Necessary and sufficient conditions for the well e^(−r) − e^(−5r) to bind

In the continuum in three dimensions, H = −∇² − g v(r) (ħ = 1, mass ½), with v(r) = e^(−r) − e^(−5r). For angular momenta ℓ = 0, 1, 3, 4, 5, 7 and 12, bound the coupling at which the first bound state appears.

Bounds and their coefficients are rounded outwards (lower bounds down, sufficient couplings up). The table of lower bounds and the errors come from the printed numbers.

With t = ln r and λ = ℓ + ½, a sector binds exactly when some w(t), which stands for √r times the radial function, has ∫(w′² + λ²w²) dt < g∫q w² dt, where q = r²v. Hölder's inequality and the sharp Sobolev inequality on the line then require g^p I(p) ≥ C(2λ)^(2p−1), with I(p) = ∫q^p dt and C = p^p Γ(p)²/((p − 1)^(p−1) Γ(2p)) (Glaser–Martin–Grosse–Thirring). p = 1 is Bargmann's condition.

I(1) = ∫ [r e^(−r) − r e^(−5r)] dr = 1 − 1/25 = 24/25 = 0.96, so g ≥ 25λ/12
I(5/4) = ∫ r^(3/2) (e^(−r) − e^(−5r))^(5/4) dr ≈ 0.735556, so g ≥ 3.2966λ^(6/5)
I(3/2) = ∫ r²(e^(−r) − e^(−5r))^(3/2) dr ≈ 0.575499, so g ≥ 3.6910λ^(4/3)
I(2) = ∫ [r³e^(−2r) − 2r³e^(−6r) + r³e^(−10r)] dr = 3/8 − 1/108 + 3/5000 = 6182/16875 ≈ 0.366341, so g ≥ 3.8155λ^(3/2)
I(3) = ∫ [r⁵e^(−3r) − 3r⁵e^(−7r) + 3r⁵e^(−11r) − r⁵e^(−15r)] dr = 40/243 − 360/117649 + 360/1771561 − 8/759375 ≈ 0.161742, so g ≥ 3.5440λ^(5/3)
I(4) = ∫ [r⁷e^(−4r) − 4r⁷e^(−8r) + 6r⁷e^(−12r) − 4r⁷e^(−16r) + r⁷e^(−20r)] dr ≈ 0.0757685, so g ≥ 3.2705λ^(7/4)
I(6) = ∫ [r¹¹e^(−6r) − 6r¹¹e^(−10r) + 15r¹¹e^(−14r) − 20r¹¹e^(−18r) + 15r¹¹e^(−22r) − 6r¹¹e^(−26r) + r¹¹e^(−30r)] dr ≈ 0.0181079, so g ≥ 2.9115λ^(11/6)
p → ∞ is Hardy's bound. q peaks at r ≈ 2.00, where dq/dr = r(5r − 2)e^(−5r) − r(r − 2)e^(−r) vanishes, and q ≤ 0.54117 gives g ≥ 1.8478λ².

The resulting lower bounds on g are:
ℓ | p = 1 | 5/4 | 3/2 | 2 | 3 | 4 | 6 | ∞
0 | 1.04 | 1.434 | 1.4647 | 1.34 | 1.11 | 0.972 | 0.817 | 0.461
1 | 3.12 | 5.36 | 6.33 | 7.009 | 6.96 | 6.64 | 6.12 | 4.15
3 | 7.29 | 14.8 | 19.6 | 24.9 | 28.59 | 29.290 | 28.94 | 22.6
4 | 9.37 | 20.0 | 27.4 | 36.4 | 43.4 | 45.47 | 45.88 | 37.4
5 | 11.4 | 25.4 | 35.8 | 49.2 | 60.7 | 64.6 | 66.290 | 55.8
7 | 15.6 | 36.9 | 54.1 | 78.3 | 101 | 111.1 | 117.0 | 103
12 | 26.0 | 68.2 | 107 | 168 | 238 | 271 | 298 | 288

Martin's s-wave condition is g² ∫v dr ∫r²v dr ≥ 1. Here ∫v dr = 1 − 1/5 = 4/5 = 0.8 and ∫r²v dr = 2 − 2/125 = 248/125 = 1.984, so g ≥ 0.79.

Any trial w gives a sufficient coupling, the left side's integral over the right's. Calogero's has a kink at r = R, and the Sobolev optimizers are smooth.
ℓ = 0: √min(r/R, R/r) with R = 1.8 gives 1/0.58797, or 1.71. √sech(ln(r/1.7)) gives (3π/8)/0.797189, or 1.4779.
ℓ = 1: min(r/R, R/r)^(3/2) with R = 1.9 gives 3/0.30758, or 9.76. sech(3 ln(r/1.9)/2) gives 4/0.558163, or 7.167.
ℓ = 3: min(r/R, R/r)^(7/2) with R = 2 gives 7/0.14883, or 47.1. sech³(7 ln(r/1.9)/6) gives (64/5)/0.435702, or 29.378.
ℓ = 4: min(r/R, R/r)^(9/2) with R = 2 gives 9/0.11743, or 76.7. sech⁵(9 ln(r/1.9)/10) gives (1536/77)/0.432767, or 46.095.
ℓ = 5: min(r/R, R/r)^(11/2) with R = 2 gives 11/0.096815, or 113.7. sech⁵(11 ln(r/1.9)/10) gives (512/21)/0.367270, or 66.385.
ℓ = 7: min(r/R, R/r)^(15/2) with R = 2 gives 15/0.071521, or 210. sech⁸(15 ln(r/1.9)/16) gives (98304/2431)/0.341988, or 118.25.
ℓ = 12: min(r/R, R/r)^(25/2) with R = 2 gives 25/0.043154, or 580. sech⁸(25 ln(r/2)/16) gives (163840/2431)/0.214592, or 314.1.

A validated node count gives the true thresholds, and relative errors are measured from the middle of its interval. The table has them for the better upper bound and for the best finite p above. Its last columns share out the latter's loss, unless that is negligible, between the two inequalities, in the true state (uncertified).
ℓ | between | upper bound's error | p | its error | Hölder's share | Sobolev's
0 | 1.47479 and 1.47480 | 0.21% | 3/2 | 0.68% | 82% | 18%
1 | 7.1052 and 7.1053 | 0.87% | 2 | 1.4% | 61% | 39%
3 | 29.3479 and 29.3480 | 0.10% | 4 | 0.20% | 66% | 34%
4 | 45.9982 and 45.9983 | 0.21% | 6 | 0.26% | 58% | 42%
5 | 66.3409 and 66.3410 | 0.066% | 6 | 0.077% | 68% | 32%
7 | 118.108 and 118.109 | 0.12% | 6 | 0.94% | 53% | 47%
12 | 312.19 and 312.20 | 0.61% | 6 | 4.5% | 52% | 48%